Two-electron density-matrix bounds for H₂SiSH⁺ with its H1–Si–S–H3 dihedral at 100°, (6e, 6o)

The model geometry is planar Cs, with these bond lengths in Å: Si–S 2.04; Si–H1 1.47; Si–H2 1.47; S–H3 1.36. Angles: H1–Si–S 115°, H2–Si–S 121°, H3–S–Si 96°. Dihedral: H1–Si–S–H3 180°. From there the two halves turn rigidly about Si–S, until the dihedral H1–Si–S–H3 is 100°. H is the Coulomb Hamiltonian of 6 electrons in the 6 natural orbitals of a singlet CASSCF/cc-pVDZ solution, with 13 inner orbitals kept full. This finite model is defined by its integrals in double precision, and its lower bounds say nothing about the continuum.

Orbitals (main atomic weights; outer means beyond the valence shells):
1: S 3p
2: σ(S–H3); S 3p 53%, H3 1s 30%
3: on S; S 3p 67%, S 3s 17%
4: σ*(Si–S, S–H3); S 3p 32%, H3 1s 31%, non-valence 17%
5: partly outer
6: outer

The determinant Φ with occupations |222000⟩ lies at −687.9131 hartree. E is H's lowest singlet eigenvalue, in millihartree (mEh) from there, and −E will be called the correlation energy. How closely does each positivity condition bound E, and what does it forbid?

Energy bounds are rounded outwards (lower ones down, upper ones up). The gaps and percentages that follow come from the printed numbers, and are rounded down where marked ≥.

⟨H⟩ is linear in the one- and two-electron density matrices (the moments), so its minimum under conditions that every state obeys is a lower bound, here certified in interval arithmetic. The minimizing moments are called the optimum. With annihilators a, occupations n = a†a and their total N, ⟨B†B⟩ ≥ 0 for any linear combination B of monomials aa (D), a†a† (Q) or a†a (G). For aaa (T1) or a†aa (T2), the three-electron terms cancel in ⟨B†B + BB†⟩ ≥ 0. The moments are spin-invariant, and obey the sum rules ⟨X(N − 6)⟩ = ⟨XS_z⟩ = 0 for X = 1 or a†a. So the 6 electrons form 6 singlet and 9 triplet pairs, as do the 6 holes. The 372 distinct moments fill blocks of these sizes.
operators | size
D, Q, spin 0 | 21
D, Q, spin 1 | 15
G, spin 0 | 36
G, spin 1 | 36
T1, spin 1/2 | 70
T1, spin 3/2 | 20
T2, spin 1/2 | 216
T2, spin 3/2 | 90

H couples Φ by V = 80 mEh to a function with occupations |220200⟩ that lies Δ = 947 above it, so those two alone reach about Δ/2 − √(V² + Δ²/4) = −6.7. Full CI (175 singlet functions) gives a state Ψ with the leading weights |222000⟩ 0.965, |220200⟩ 0.0056, |211110⟩ 0.0045, |202200⟩ 0.0043, |121011⟩ 0.0042, |220020⟩ 0.0033 and occupations 1.982, 1.981, 1.965, 0.031, 0.021, 0.020. Ψ proves E ≤ −50.5427 and is numerically exact, so a lower bound's gap to that is its own slack. Among cheaper upper bounds, CISD (55 functions) gives −49.37, CISDT (120 functions) gives −49.45 and CISDTQ (165 functions) gives −50.5351.

In the ladder, Pauli caps each spin orbital at one electron. An eigenvalue is the least value of a condition's mean square over B with coefficients of norm 1, and the last column has those below −10⁻⁵ of the next two conditions, at each optimum.
conditions | E ≥ | gap | gap over −E | seconds | eigenvalues
D | −958 | 907.4573 | 1795% | 0.04 | Q −2.0, G −5.9
D+Pauli | −539 | 488.4573 | 966% | 0.04 | Q −1.0, G −2.2
DQ | −213.2 | 162.6573 | 322% | 0.04 | G −0.62, T1 −0.14
DG | −60.75 | 10.2073 | 20% | 0.07 | Q −0.026, T1 −0.021
DQG | −56.66 | 6.1173 | 12% | 0.07 | T1 −0.0068, T2 −0.0096
DQG+T1 | −51.804 | 1.2613 | 2.5% | 0.2 | T2 −0.0014
DQG+T2 | −50.6286 | 0.0859 | 0.17% | 0.9 | –
DQG+T1+T2 | −50.6285 | 0.0858 | 0.17% | 1.1 | –

D alone lets orbital 3 [on S] hold 2.77 electrons, and Pauli closes 46% of the D gap.

The D+Pauli optimum violates Q, for example on orbital 2 [σ(S–H3)]. For B = a†₂↑a†₂↓, B†B = (1−n₂↑)(1−n₂↓) = 1 − n₂↑ − n₂↓ + n₂↑n₂↓ has the mean 0.006 in Ψ, but −0.776 in that optimum. In all, Q closes 67% of the D+Pauli gap. Imposing this inequality alone gives E ≥ −515, or 7.4% of the gain from Q.

The DQ optimum violates G, for example on orbitals 1 [S 3p] and 3 [on S]. Take B₁ = a†₁↑a₃↑ and B₂ = a†₃↓a₁↓.
rounded mean of | Ψ | DQ
B₁†B₁ = (1−n₁↑)n₃↑ = n₃↑ − n₁↑n₃↑ | 0.007 | −0.001
B₂†B₂ = n₁↓(1−n₃↓) = n₁↓ − n₁↓n₃↓ | 0.015 | −0.001
B₁†B₂ = a†₃↑a₁↑a†₃↓a₁↓ = a†₃↑a†₃↓a₁↓a₁↑ | 0.005 | 0.054
The last column's −0.001 for B₁ is already impossible, and the cross term makes it worse. For B = B₁ − B₂, ⟨B†B⟩ = −0.001 − 0.001 − 2×0.054 = −0.110, against 0.012 in Ψ. In all, G closes 96% of the DQ gap. Imposing this 2×2 block alone gives E ≥ −204.9, or 5.3% of the gain from G. All of G on these 2 orbitals gives E ≥ −200.7, or 8.0% of that gain.

The DG optimum violates Q, for example on orbitals 2 [σ(S–H3)] and 4 [σ*(Si–S, S–H3)]. Take B₁ = a†₄↑a†₄↓ and B₂ = a†₂↑a†₂↓.
rounded mean of | Ψ | DG
B₁†B₁ = (1−n₄↑)(1−n₄↓) = 1 − n₄↑ − n₄↓ + n₄↑n₄↓ | 0.9789 | 0.9813
B₂†B₂ = (1−n₂↑)(1−n₂↓) = 1 − n₂↑ − n₂↓ + n₂↑n₂↓ | 0.0059 | 0.0045
B₁†B₂ = a₄↓a₄↑a†₂↑a†₂↓ = a†₂↑a†₂↓a₄↓a₄↑ | −0.0656 | −0.0883
In the last column the cross term's size exceeds the Cauchy–Schwarz limit √(0.9813×0.0045) = 0.0665. For B = B₁ + 8B₂, ⟨B†B⟩ = 0.9813 + 64×0.0045 − 16×0.0883 = −0.1435, against 0.3069 in Ψ. In all, Q closes 40% of the DG gap. Imposing this 2×2 block alone gives E ≥ −60.67, or 2.0% of the gain from Q. All of Q on these 2 orbitals gives E ≥ −60.67, or 2.0% of that gain.

The DQG optimum violates T1, for example on orbitals 1 [S 3p], 5 [partly outer] and 6 [outer]. Take B₁ = a₅↓a₅↑a₁↑ and B₂ = a₆↓a₆↑a₁↑ (braces are anticommutators).
rounded mean of | Ψ | DQG
{B₁†, B₁} = n₁↑n₅↑n₅↓ + (1−n₁↑)(1−n₅↑)(1−n₅↓) = 1 − n₁↑ − n₅↑ − n₅↓ + n₁↑n₅↑ + n₁↑n₅↓ + n₅↑n₅↓ | 0.0090 | 0.0065
{B₂†, B₂} = n₁↑n₆↑n₆↓ + (1−n₁↑)(1−n₆↑)(1−n₆↓) | 0.0035 | 0.0013
{B₁†, B₂} = [n₁↑ + (1−n₁↑)]a†₅↑a†₅↓a₆↓a₆↑ = a†₅↑a†₅↓a₆↓a₆↑ | 0.0042 | 0.0058
In the last column the cross term's size exceeds the Cauchy–Schwarz limit √(0.0065×0.0013) = 0.0029. For B = B₁ − B₂, ⟨B†B + BB†⟩ = 0.0065 + 0.0013 − 2×0.0058 = −0.0038, against 0.0041 in Ψ. In all, T1 closes 79% of the DQG gap. Imposing this 2×2 block alone gives E ≥ −56.58, or 1.6% of the gain from T1. All of T1 on these 3 orbitals gives E ≥ −56.46, or 4.1% of that gain.

The DQG optimum violates T2, for example on orbitals 1 [S 3p], 5 [partly outer] and 6 [outer]. Take B₁ = a†₆↓a₅↑a₁↑ and B₂ = a†₅↓a₆↑a₁↑.
rounded mean of | Ψ | DQG
{B₁†, B₁} = n₁↑n₅↑(1−n₆↓) + (1−n₁↑)(1−n₅↑)n₆↓ = n₆↓ + n₁↑n₅↑ − n₁↑n₆↓ − n₅↑n₆↓ | 0.0097 | 0.0082
{B₂†, B₂} = n₁↑(1−n₅↓)n₆↑ + (1−n₁↑)n₅↓(1−n₆↑) | 0.0037 | 0.0017
{B₁†, B₂} = −[n₁↑ + (1−n₁↑)]a†₅↑a†₅↓a₆↓a₆↑ = −a†₅↑a†₅↓a₆↓a₆↑ | −0.0042 | −0.0058
In the last column the cross term's size exceeds the Cauchy–Schwarz limit √(0.0082×0.0017) = 0.0037. For B = B₁ + 2B₂, ⟨B†B + BB†⟩ = 0.0082 + 4×0.0017 − 4×0.0058 = −0.0082, against 0.0077 in Ψ. In all, T2 closes 99% of the DQG gap. Imposing this 2×2 block alone gives E ≥ −56.62, or 0.7% of the gain from T2. All of T2 on these 3 orbitals gives E ≥ −56.56, or 1.7% of that gain.

The DQG+T1 optimum violates T2, for example on orbitals 1 [S 3p], 2 [σ(S–H3)], 3 [on S], 4 [σ*(Si–S, S–H3)], 5 [partly outer] and 6 [outer]. Take B₁ = a†₃↓a₅↑a₂↑, B₂ = a†₃↓a₆↑a₁↑, B₃ = a†₅↓a₅↑a₄↑ and B₄ = a†₃↓a₅↑a₃↑, with {B₂†, B₃} = 0.
rounded mean of | Ψ | DQG+T1
{B₁†, B₁} = n₂↑(1−n₃↓)n₅↑ + (1−n₂↑)n₃↓(1−n₅↑) = n₃↓ − n₂↑n₃↓ + n₂↑n₅↑ − n₃↓n₅↑ | 0.009587 | 0.010088
{B₂†, B₂} = n₁↑(1−n₃↓)n₆↑ + (1−n₁↑)n₃↓(1−n₆↑) | 0.003362 | 0.003862
{B₃†, B₃} = n₄↑n₅↑(1−n₅↓) + (1−n₄↑)(1−n₅↑)n₅↓ | 0.003467 | 0.003156
{B₄†, B₄} = n₃↑(1−n₃↓)n₅↑ + (1−n₃↑)n₃↓(1−n₅↑) | 0.002769 | 0.001819
{B₁†, B₂} = [(1−n₃↓) + n₃↓]a†₂↑a†₅↑a₆↑a₁↑ = a†₂↑a†₅↑a₆↑a₁↑ | −0.000737 | −0.000901
{B₁†, B₃} = [n₅↑ + (1−n₅↑)]a†₂↑a†₅↓a₄↑a₃↓ = a†₂↑a†₅↓a₄↑a₃↓ | 0.004113 | 0.004318
{B₁†, B₄} = [(1−n₃↓)n₅↑ − n₃↓(1−n₅↑)]a†₂↑a₃↑ = −(n₃↓ − n₅↑)a†₂↑a₃↑ | −0.000638 | −0.000776
{B₂†, B₄} = [(1−n₃↓) + n₃↓]a†₁↑a†₆↑a₅↑a₃↑ = a†₁↑a†₆↑a₅↑a₃↑ | 0.001216 | 0.001210
{B₃†, B₄} = [n₅↑ + (1−n₅↑)]a†₃↓a†₄↑a₅↓a₃↑ = a†₃↓a†₄↑a₅↓a₃↑ | −0.001565 | −0.001618
For B = B₁ + B₂ − 3B₃ − 3B₄, the last column gives ⟨B†B + BB†⟩ = 0.010088 + 0.003862 + 9×0.003156 + 9×0.001819 − 2×0.000901 − 6×0.004318 + 6×0.000776 − 6×0.001210 − 18×0.001618 = −0.000713, against 0.011283 in Ψ. In all, T2 closes 93% of the DQG+T1 gap. Imposing this 4×4 block alone gives E ≥ −51.802, or 0.2% of the gain from T2.

The optima's moments, here and above, are uncertified. In this selection, n with no arrow counts both spins, and S is an orbital's spin.
rounded mean of | Ψ | DQG+T1+T2 | DQG+T1 | DQG | DQ
n₁ | 1.982 | 1.982 | 1.980 | 1.975 | 1.898
n₂ | 1.981 | 1.981 | 1.980 | 1.976 | 1.897
n₃ | 1.965 | 1.965 | 1.965 | 1.966 | 1.898
n₄ | 0.031 | 0.032 | 0.033 | 0.033 | 0.103
n₅ | 0.021 | 0.021 | 0.022 | 0.025 | 0.102
n₆ | 0.020 | 0.020 | 0.020 | 0.024 | 0.102
a†₄↑a†₄↓a₃↓a₃↑ | −0.074 | −0.074 | −0.077 | −0.085 | −0.129
a†₄↑a†₄↓a₂↓a₂↑ | −0.066 | −0.066 | −0.068 | −0.075 | −0.212
a†₅↑a†₅↓a₃↓a₃↑ | −0.057 | −0.057 | −0.061 | −0.053 | −0.202
S₁·S₆ | −0.005 | −0.005 | −0.005 | −0.004 | 0.000

So −50.6285 ≤ E ≤ −50.5427. CISD provably holds at least 49.37/56.66 ≥ 87.1% of the correlation energy by DQG, and 49.37/50.6285 ≥ 97.5% by DQG+T1+T2.